Frustrating spins 1/2 on a 10-site fragment of the simple cubic lattice

All 10 sites have spin s = 1/2. H = Σ J Sᵢ·Sⱼ over 12 bonds:
J = 2 on 2–6, 4–6, 6–8, 6–10
J = −1 on 1–2, 1–4, 2–3, 4–9, 5–6, 6–7
J = x on 3–8, 9–10
As x rises from 0, bound the first point x* at which the ground state's total spin changes.

Bounds are rounded outwards (lower ones down, upper ones up), and the intercepts and slopes of the states' lines are rounded up. Percentages come from the printed bounds.

Write H = A + xB. For x ≤ 0, Lieb–Mattis applies to the sublattices {1,2,3,4,8,9,10} and {5,6,7}, of spins 7×1/2 = 7/2 and 3×1/2 = 3/2, so S = 2. Let E be the lowest energy with S = 2, and F that of the other 5 sectors. Certified diagonalization (<0.1 s) gives, at x = 0:
S | multiplets | energy ≥ | slope ⟨B⟩ ≤
0 | 42 | −3.584 | −0.579
1 | 90 | −4.075 | 0.033
2 | 75 | −4.382 | 0.448
3 | 35 | −4.129 | 0.429
4 | 9 | −3.719 | 0.440
5 | 1 | 0.499 | 0.501

Split B into solvable pieces:
  S₃·S₈ ≥ −(1/2)×(1/2 + 1) = −0.75; likewise S₉·S₁₀
So B ≥ −2×0.75 = −1.5. By Weyl, F ≥ −4.129 − 1.5x while E's state at x = 0 gives E ≤ −4.381 + 0.448x, so x* ≥ 0.252/1.948 ≥ 0.129.

E and F are concave, so they lie above their chords and below their states' lines ⟨A⟩ + x⟨B⟩. The spin holds while one of E's lines is under F's chords, and has changed once one of F's lines is under E's chords. A coarse scan first finds the spin changed at x = 1, so start there.
x = 1: E ≥ −4.366 with line −3.426 − 0.938x, and F ≥ −4.646 (S = 0) with line −3.316 − 1.329x.
  −4.381 + 0.448x minus F's chord is −0.252 at 0 and 0.713 at 1, so x* ≥ 1×0.252/0.965 ≥ 0.26.
  −3.316 − 1.329x minus E's chord is 1.066 at 0 and −0.279 at 1, so x* ≤ 1×1.066/1.345 ≤ 0.80.
x = 0.5: E ≥ −4.18 with line −4.323 + 0.288x, and F ≥ −4.121 (S = 1) with line −4.018 − 0.203x.
  [0, 0.5] is safe: at worst, at 0.5, −4.179 < −4.121.
  −4.323 + 0.288x minus F's chord is −0.058 at 0.5 and 0.611 at 1, so x* ≥ 0.5 + 0.5×0.058/0.669 ≥ 0.54.
  −3.316 − 1.329x minus E's chord is 0.1995 at 0.5 and −0.279 at 1, so x* ≤ 0.5 + 0.5×0.1995/0.4785 ≤ 0.71.
x = 0.6: E ≥ −4.16 with line −4.218 + 0.1x, and F ≥ −4.18 (S = 1) with line −3.742 − 0.728x.
  −4.218 + 0.1x minus F's chord is −0.047 at 0.5 and 0.022 at 0.6, so x* ≥ 0.5 + 0.1×0.047/0.069 ≥ 0.568.
  −3.742 − 0.728x minus E's chord is 0.074 at 0.5 and −0.0188 at 0.6, so x* ≤ 0.5 + 0.1×0.074/0.0928 ≤ 0.580.
x = 0.575: E ≥ −4.1624 with line −4.2554 + 0.1621x, and F ≥ −4.1618 (S = 1) with line −3.755 − 0.7072x.
  [0.5, 0.575] is safe: at worst, at 0.575, −4.1621 < −4.1618.
  −4.2554 + 0.1621x minus F's chord is −0.0003925 at 0.575 and 0.02186 at 0.6, so x* ≥ 0.575 + 0.025×0.0003925/0.0222525 ≥ 0.5754.
  −3.755 − 0.7072x minus E's chord is 0.00076 at 0.575 and −0.01932 at 0.6, so x* ≤ 0.575 + 0.025×0.00076/0.02008 ≤ 0.5760.

So 0.5754 ≤ x* ≤ 0.5760. The width is 0.10% of the lower end, and Weyl's bound reached 22% of that end. To first order in x, S = 1 would cross at (−4.075 + 4.382)/(0.448 − 0.033) ≈ 0.740. Classical spins start to cant near 0.500. Further diagonalization finds a ground state with S = 1 at x = 0.578; S = 0 at x = 1, 1.5, 2, 3, 5 and 10.